Building the Kantorovich potential of six electrons on 11 sites of a triangular lattice

A finite lattice model has six electrons, at most one per site. Along two unit vectors at 60°, the sites are A (1,0), B (3,0), C (4,0), D (1,1), E (2,1), F (3,1), G (1,2), H (2,2), J (3,2), K (0,3), L (1,3):

  A   B C
   D E F
    G H J
   K L

The gate-screened pair energy 100(1/r − 1/√(r² + 4)) is rounded to w = 55, 20, 15, 8, 6, 4, 3 at squared distances r² = 1, 3, 4, 7, 9, 12, 13. The mean occupations are ρ = A 0.8, B 0.4, C 0.35, D 0.95, E 0.8, F 0.4, G 0.75, H 0.4, J 0.35, K 0.4, L 0.4. A plan is a mixture of configurations (lists of occupied sites) with these means, and V is the least mean repulsion of any plan. No quantum state with these occupations has less.

The pair energies are
   B  C  D  E  F  G  H  J  K  L
A 15  6 55 20  8 15  8  4  8  6
B    55 20 55 55 15 20 15  6  8
C        8 20 55  8 15 20  3  6
D          55 15 55 20  8 20 15
E             55 55 55 20 15 20
F                20 55 55  8 15
G                   55 15 55 55
H                      55 20 55
J                          8 20
K                            55

Given any potential u on the sites, call a configuration's repulsion minus its sum of u its net energy. If c is the lowest of the 462 net energies, averaging gives V ≥ c + Σ u_i ρ_i. Start from the Hartree potential Σ_{j≠i} w_ij ρ_j, rounded: u = A 101, B 146, C 95, D 171, E 204, F 171, G 196, H 195, J 106, K 118, L 139. The lowest is ABDFHK, with c = 333 − 101 − 146 − 171 − 171 − 195 − 118 = −569, so V ≥ −569 + 931.4 = 362.4.

If every lowest configuration has at most k electrons in a set S, but ρ(S) > k, raising u on S by δ gains δ(ρ(S) − k), until a fuller configuration ties. Each step scans many sets for an S with a large gain. It lists the configurations that are lowest, then one that ties with them soonest and its present net energy. A site written twice counts double, and is raised by 2δ.
1. S = ADEG has ρ = 3.3 but gets 2 from ABDFHK. ACDEHK has 3 there, at 328 − 101 − 95 − 171 − 204 − 195 − 118 = −556, so δ = 13. Now u = (114, 146, 95, 184, 217, 171, 209, 195, 106, 118, 139), c = −595, V ≥ 379.3.
2. S = DEG has ρ = 2.5 but gets at most 2 from ABDFHK, ACDEHK. ADEFGL has 3 there, at 464 − 114 − 184 − 217 − 171 − 209 − 139 = −570, so δ = 25. Now u = (114, 146, 95, 209, 242, 171, 234, 195, 106, 118, 139), c = −645, V ≥ 391.8.
3. S = ABCDFGJK has ρ = 4.4 but gets 4 from ACDEHK, ADEFGL, BDEGJL, CDEGJL. ABDFGL has 5 there, at 372 − 114 − 146 − 209 − 171 − 234 − 139 = −641, so δ = 4. Now u = (118, 150, 99, 213, 242, 175, 238, 195, 110, 122, 139), c = −661, V ≥ 393.4.
4. S = ADGHJ has ρ = 3.25 but gets 3 from ABDFGL, ACDEHK, ADEFGL, BDEGJL, CDEGJL. ABDFGH has 4 there, at 431 − 118 − 150 − 213 − 175 − 238 − 195 = −658, so δ = 3. Now u = (121, 150, 99, 216, 242, 175, 241, 198, 113, 122, 139), c = −670, V ≥ 394.15.
5. S = ADGJK has ρ = 3.25 but gets 3 from ABDFGH, ABDFGL, ACDEHK, ADEFGL, BDEGJL, CDEGJL. ABEGJK has 4 there, at 321 − 121 − 150 − 242 − 241 − 113 − 122 = −668, so δ = 2. Now u = (123, 150, 99, 218, 242, 175, 243, 198, 115, 124, 139), c = −676, V ≥ 394.65.
6. S = ADGHJKL has ρ = 4.05 but gets 4 from ABDFGH, ABDFGL, ABEGJK, ACDEGJ, ACDEHK, ADEFGL, BDEGJL, CDEGJK, CDEGJL. ABDGHJ has 5 there, at 375 − 123 − 150 − 218 − 243 − 198 − 115 = −672, so δ = 4. Now u = (127, 150, 99, 222, 242, 175, 247, 202, 119, 128, 143), c = −692, V ≥ 394.85.
7. S = ABDDEGK has ρ = 5.05 but gets at most 5 from ABDFGH, ABDFGL, ABDGHJ, ABEGJK, ACDEGJ, ACDEHK, ADEFGL, BDEGJL, CDEGJK, CDEGJL. BDEGJK has 6 there, at 417 − 150 − 222 − 242 − 247 − 119 − 128 = −691, so δ = 1. Now u = (128, 151, 99, 224, 243, 175, 248, 202, 119, 129, 143), c = −697, V ≥ 394.9.

The lowest configurations can now be mixed into ρ, and such a plan attains the bound:
probability | configuration | repulsion | sum of u
0.25 | ACDEHK | 328 | 1025
0.25 | ADEFGL | 464 | 1161
0.1 | ABDFGH | 431 | 1128
0.1 | BDEGJL | 431 | 1128
0.05 | ABDFGL | 372 | 1069
0.05 | ABDGHJ | 375 | 1072
0.05 | ABEGJK | 321 | 1018
0.05 | ACDEGJ | 364 | 1061
0.05 | BDEGJK | 417 | 1114
0.05 | CDEGJK | 365 | 1062
Hence V = 0.25·328 + 0.25·464 + 0.1·431 + 0.1·431 + 0.05·372 + 0.05·375 + 0.05·321 + 0.05·364 + 0.05·417 + 0.05·365 = 394.9, which is 70.8 below the mean field, Σ_{i<j} w_ij ρ_i ρ_j ≈ 465.7. Relative to that 70.8, the gap was 46% initially, 4.4% after step 2, 1.1% after step 4 and 0.071% after step 6.

A state with this density exceeds V by its mean net energy above c. The next configurations are CDEGJL (1 above), ABDGHK (2 above), ABEGJL (3 above), ACDEGH (3 above), ACEGJK (3 above) and ABDGJL (5 above). So any state with this density, quantum or classical, whose repulsion is at most 395 has at least 90% of its probability on the ten lowest ones.